Lower bounds from smaller clusters, for t π⁺ d̄ π⁻

Four point charges move in continuous three-dimensional space, with H = Σ pᵢ²/2mᵢ + Σᵢ<ⱼ qᵢqⱼ/rᵢⱼ and ħ = 1. Particles 1 to 4 are t, d̄, π⁺, π⁻, with charges +1, −1, +1, −1 and masses 26.58, 17.75, 1.321, 1.321 in muon masses, so that energies are in muonic hartree. Only Coulomb forces act, and nothing decays. E is the bottom of the spectrum, at zero total momentum. Labels such as 12 name groups of particles. Bound E by splitting H.

Bounds are rounded outwards (lower ones down, upper ones up), with the hydrogen molecules' inverse masses and each ν in the sums over pairs rounded down. Gaps, and percentages of them, come from the printed numbers.

If H is split into pieces, E is at least the sum of their ground energies. An attraction −g/r with kinetic energy νk²/2, where the momentum k is conjugate to the separation, has the ground energy −g²/(2ν). An isolated pair has ν = 1/mᵢ + 1/mⱼ:
attracting pairs | g | ν | energy alone
12 | 1 | 1/26.58 + 1/17.75 | −5.321
14 | 1 | 1/26.58 + 1/1.321 | −0.6292
23 | 1 | 1/17.75 + 1/1.321 | −0.6147
34 | 1 | 1/1.321 + 1/1.321 | −0.3303

Drop the repulsions (13, 24) and divide each particle's kinetic energy equally among its attractions. Rounded down, the pairs get ν₁₂ = 0.04698; ν₁₄ = 0.3973; ν₂₃ = 0.4066; ν₃₄ = 0.7570, so E ≥ −½[1/0.04698 + 1/0.3973 + 1/0.4066 + 1/0.7570] ≥ −13.792. Better, particle 1 gives all to 12; 2 gives all to 12; 3 gives 0.67 to 23 and 0.33 to 34; 4 gives 0.67 to 14 and 0.33 to 34. Then ν₁₂ = 0.09396; ν₁₄ = ν₂₃ = 0.5071; ν₃₄ = 0.4996, and E ≥ −½[1/0.09396 + 2 × 1/0.5071 + 1/0.4996] ≥ −8.295.

At zero total momentum p₁ can be eliminated, and any combination Σcₙpₙ with cⱼ − cᵢ = 1 (and c₁ = 0) is conjugate to the separation of i and j. A semidefinite program picks
k₁₂ = p₂ + 0.468p₃ + 0.364p₄, ν₁₂ = 0.0937
k₁₄ = 0.01p₂ + 0.185p₃ + p₄, ν₁₄ = 0.58
k₂₃ = −0.014p₂ + 0.986p₃ + 0.174p₄, ν₂₃ = 0.582
k₃₄ = −0.002p₂ − 0.502p₃ + 0.498p₄, ν₃₄ = 0.742
To three decimals, Σνk² is 0.094p₂² + 0.793p₃² + 0.794p₄² + 0.075p₂·p₃ + 0.076p₂·p₄ + 0.075p₃·p₄, and twice the kinetic energy is 0.094p₂² + 0.795p₃² + 0.795p₄² + 0.075p₂·p₃ + 0.075p₂·p₄ + 0.075p₃·p₄. Unrounded, the latter minus the former is positive semidefinite. So E ≥ −½[1/0.0937 + 1/0.58 + 1/0.582 + 1/0.742] ≥ −7.732.

A triple can also keep part of a repulsion. Each takes a positive part of the kinetic form, which fixes its three ν (rounded here, with their shares of the isolated values; the rest of each is spent in triples that lack that pair). Its energy is at least inf (hφ)/φ for its Hamiltonian h and any φ > 0 (Barta). Here log φ is a polynomial of 255 terms in compactified distances, and Bernstein expansions verify the infimum. With optimized shares:
124: potential −0.51/r₁₂ − 0.88/r₁₄ + 0.87/r₂₄, with ν₁₂ = 0.04792 (51%), ν₁₄ = 0.18162 (23%), ν₂₄ = 0.13182 (16%). Its pair 12 alone would have −2.714, and the triple is above −2.7205.
123: potential −0.49/r₁₂ − 0.88/r₂₃ + 0.87/r₁₃, with ν₁₂ = 0.04604 (49%), ν₂₃ = 0.19132 (24%), ν₁₃ = 0.12281 (15%). Its pair 12 alone would have −2.608, and the triple is above −2.6122.
234: potential −0.12/r₂₃ − 0.5/r₃₄ + 0.13/r₂₄, with ν₂₃ = 0.3273 (40%), ν₃₄ = 0.7570 (50%), ν₂₄ = 0.1636 (20%). Its pair 34 alone would have −0.1651, and the triple is above −0.1654.
134: potential −0.12/r₁₄ − 0.5/r₃₄ + 0.13/r₁₃, with ν₁₄ = 0.3266 (41%), ν₃₄ = 0.7570 (50%), ν₁₃ = 0.1630 (21%). Its pair 34 alone would have −0.1651, and the triple is above −0.1654.
So E ≥ −2.7205 − 2.6122 − 0.1654 − 0.1654 ≥ −5.664.

Alternatively, keep all six forces. At each distance R of its nuclei, a hydrogen molecule's electrons lie above the clamped curve W(R), which includes 1/R and is bounded below separately. Let −ε(s) be the resulting lower bound on the nuclear motion sk²/2 + W, so that ε(0) = 1.1746. Let 2 and 4 play the molecule's electrons, with an inverse mass of at least a = 0.05633, and keep only the relative motion of 1 and 3, whose inverse masses, rounded down, add up to ν = 0.79462. Scaling gives s = ν/a ≥ 14, and E ≥ −ε/a = −1.0118/0.05633 ≥ −17.963. Better, give a share θ of the whole potential to this molecule, with a = 0.05633, and the rest to a second, of opposite charges, in which 1 and 3 play the electrons, with inverse mass b = 0.03762. What is left lets the nuclei vibrate with s = (0.79462 − 2b)/a ≥ 12 and (0.81333 − 2a)/b ≥ 18. So E ≥ −1.0118θ²/a − 1.0118(1 − θ)²/b, whose maximum, near θ = 0.600, is at least −10.770. The value ε = 1.0118 isn't set by the well, but is all that is proved about W beyond R = 170.

From above, the separately calculated fragments 12 + 34 give E ≤ −5.651, which 200 correlated Gaussians don't improve. Relative to that energy:
pieces | E ≥ | gap | seconds
pairs, equal shares | −13.792 | 144% | –
pairs, tuned shares | −8.295 | 47% | –
pairs, mixed momenta | −7.732 | 37% | 0.03
triples | −5.664 | 0.23% | 52
one hydrogen molecule | −17.963 | 218% | –
two hydrogen molecules | −10.770 | 91% | –
Thus −5.664 ≤ E ≤ −5.651, from the row for triples. Triples close 99% of the gap that pairs leave.

The rest is uncertified. The triples' own trial energies add up to −5.652, so up to about 92% of their gap comes from bounding them, and the rest from the splitting. With the repulsions dropped, the best triples would give about −7.64. The last column is the loss, relative to |E|, of the best splitting without that triple and its copies.
triple | loss without it
124 | 8.4%
123 | 8.4%
234 | under 0.5%
134 | under 0.5%